An undecomino in the magnetic field B = 2

· · ■ ■ ·
■ ■ ■ ■ ·
■ ■ ■ ■ ■

These unit squares have the origin at the picture's lower left corner. Bound the lowest eigenvalue λ₁ of the continuum (−i∇ − A)², with curl A = B and hard walls.

Bounds, including that on |A|, are rounded outwards (lower ones down, upper ones up). Percentages come from the printed bounds.

The flux is 2×11/2π = 3.50 quanta. Take A = B(−0.6y + 0.7, 0.4x − 1).

hull corner | A/B | squared
(0, 0) | (0.7, −1) | 1.49
(5, 0) | (0.7, 1) | 1.49
(5, 1) | (0.1, 1) | 1.01
(4, 3) | (−1.1, 0.6) | 1.57
(2, 3) | (−1.1, −0.2) | 1.25
(0, 2) | (−0.5, −1) | 1.25

So |A| ≤ 1.26B, and by the triangle inequality no √λₙ moves faster than 1.26 per unit of B. If the bound so carried for level n exceeds Ritz value n − 1, Lehmann–Goerisch restores tight lower bounds below n. Each step thus spends at least one level. At B = 0, where Lehmann–Goerisch starts the chain from Liu's bound on a higher level, 2.5090 ≤ λ₁ ≤ 2.5092. Each row carries one bound to the next field, checks it against the Ritz value below it, and encloses λ₁ there.

at the old B | new B | carried bound | Ritz | λ₁
λ₂₆ ≥ 38.93 | 0.1 | (√38.93 − 0.126)² ≥ 37.37 | λ₂₅ ≤ 36.62 | 2.510 to 2.511
λ₂₅ ≥ 36.26 | 0.12 | (√36.26 − 0.0252)² ≥ 35.95 | λ₂₄ ≤ 35.29 | 2.510 to 2.511
λ₂₃ ≥ 34.52 | 0.24 | (√34.52 − 0.1512)² ≥ 32.76 | λ₂₂ ≤ 32.23 | 2.516 to 2.517
λ₂₂ ≥ 31.91 | 0.3 | (√31.91 − 0.0756)² ≥ 31.06 | λ₂₁ ≤ 30.40 | 2.520 to 2.521
λ₂₀ ≥ 29.60 | 0.34 | (√29.60 − 0.0504)² ≥ 29.05 | λ₁₉ ≤ 28.63 | 2.523 to 2.524
λ₁₉ ≥ 28.46 | 0.4 | (√28.46 − 0.0756)² ≥ 27.65 | λ₁₈ ≤ 27.42 | 2.529 to 2.530
λ₁₈ ≥ 27.19 | 0.52 | (√27.19 − 0.1512)² ≥ 25.63 | λ₁₇ ≤ 25.35 | 2.542 to 2.544
λ₁₇ ≥ 25.18 | 0.56 | (√25.18 − 0.0504)² ≥ 24.67 | λ₁₆ ≤ 24.29 | 2.548 to 2.549
λ₁₆ ≥ 24.18 | 0.6 | (√24.18 − 0.0504)² ≥ 23.68 | λ₁₅ ≤ 23.36 | 2.554 to 2.555
λ₁₅ ≥ 23.23 | 0.66 | (√23.23 − 0.0756)² ≥ 22.50 | λ₁₄ ≤ 22.30 | 2.563 to 2.564
λ₁₄ ≥ 22.09 | 0.78 | (√22.09 − 0.1512)² ≥ 20.69 | λ₁₃ ≤ 20.61 | 2.585 to 2.586
λ₁₃ ≥ 20.49 | 0.86 | (√20.49 − 0.1008)² ≥ 19.58 | λ₁₂ ≤ 19.40 | 2.601 to 2.602
λ₁₂ ≥ 19.34 | 1.04 | (√19.34 − 0.2268)² ≥ 17.39 | λ₁₁ ≤ 17.21 | 2.643 to 2.644
λ₁₁ ≥ 17.18 | 1.1 | (√17.18 − 0.0756)² ≥ 16.55 | λ₁₀ ≤ 16.31 | 2.659 to 2.660
λ₁₀ ≥ 16.27 | 1.26 | (√16.27 − 0.2016)² ≥ 14.68 | λ₉ ≤ 14.51 | 2.706 to 2.707
λ₉ ≥ 14.48 | 1.36 | (√14.48 − 0.126)² ≥ 13.53 | λ₈ ≤ 13.40 | 2.738 to 2.739
λ₈ ≥ 13.35 | 1.48 | (√13.35 − 0.1512)² ≥ 12.26 | λ₇ ≤ 12.15 | 2.779 to 2.780
λ₇ ≥ 12.12 | 1.64 | (√12.12 − 0.2016)² ≥ 10.75 | λ₆ ≤ 10.61 | 2.840 to 2.841
λ₅ ≥ 10.17 | 1.94 | (√10.17 − 0.378)² ≥ 7.901 | λ₄ ≤ 7.780 | 2.968 to 2.969
λ₄ ≥ 7.759 | 2 | (√7.759 − 0.0756)² ≥ 7.343 | λ₃ ≤ 5.915 | 2.99669 to 2.99696

After 20 steps with 1091 quintic functions (6.1 s), 2.99669 ≤ λ₁ ≤ 2.99696, a width of 0.055% of the magnetic shift, which is about 2.99696 − 2.5090 = 0.48796. Also 4.282 ≤ λ₂ ≤ 4.284 and 5.913 ≤ λ₃ ≤ 5.915. The Landau bound λ₁ ≥ B reaches 67% of λ₁, and the diamagnetic bound, which is the field-free 2.5090, reaches 84%. Uncertified, the field-free state has the position covariance C ≈ [0.476, 0.086; 0.086, 0.247], so its shift B² det C/tr C ≈ 0.610 in the best linear gauge is 1.25 times the true one.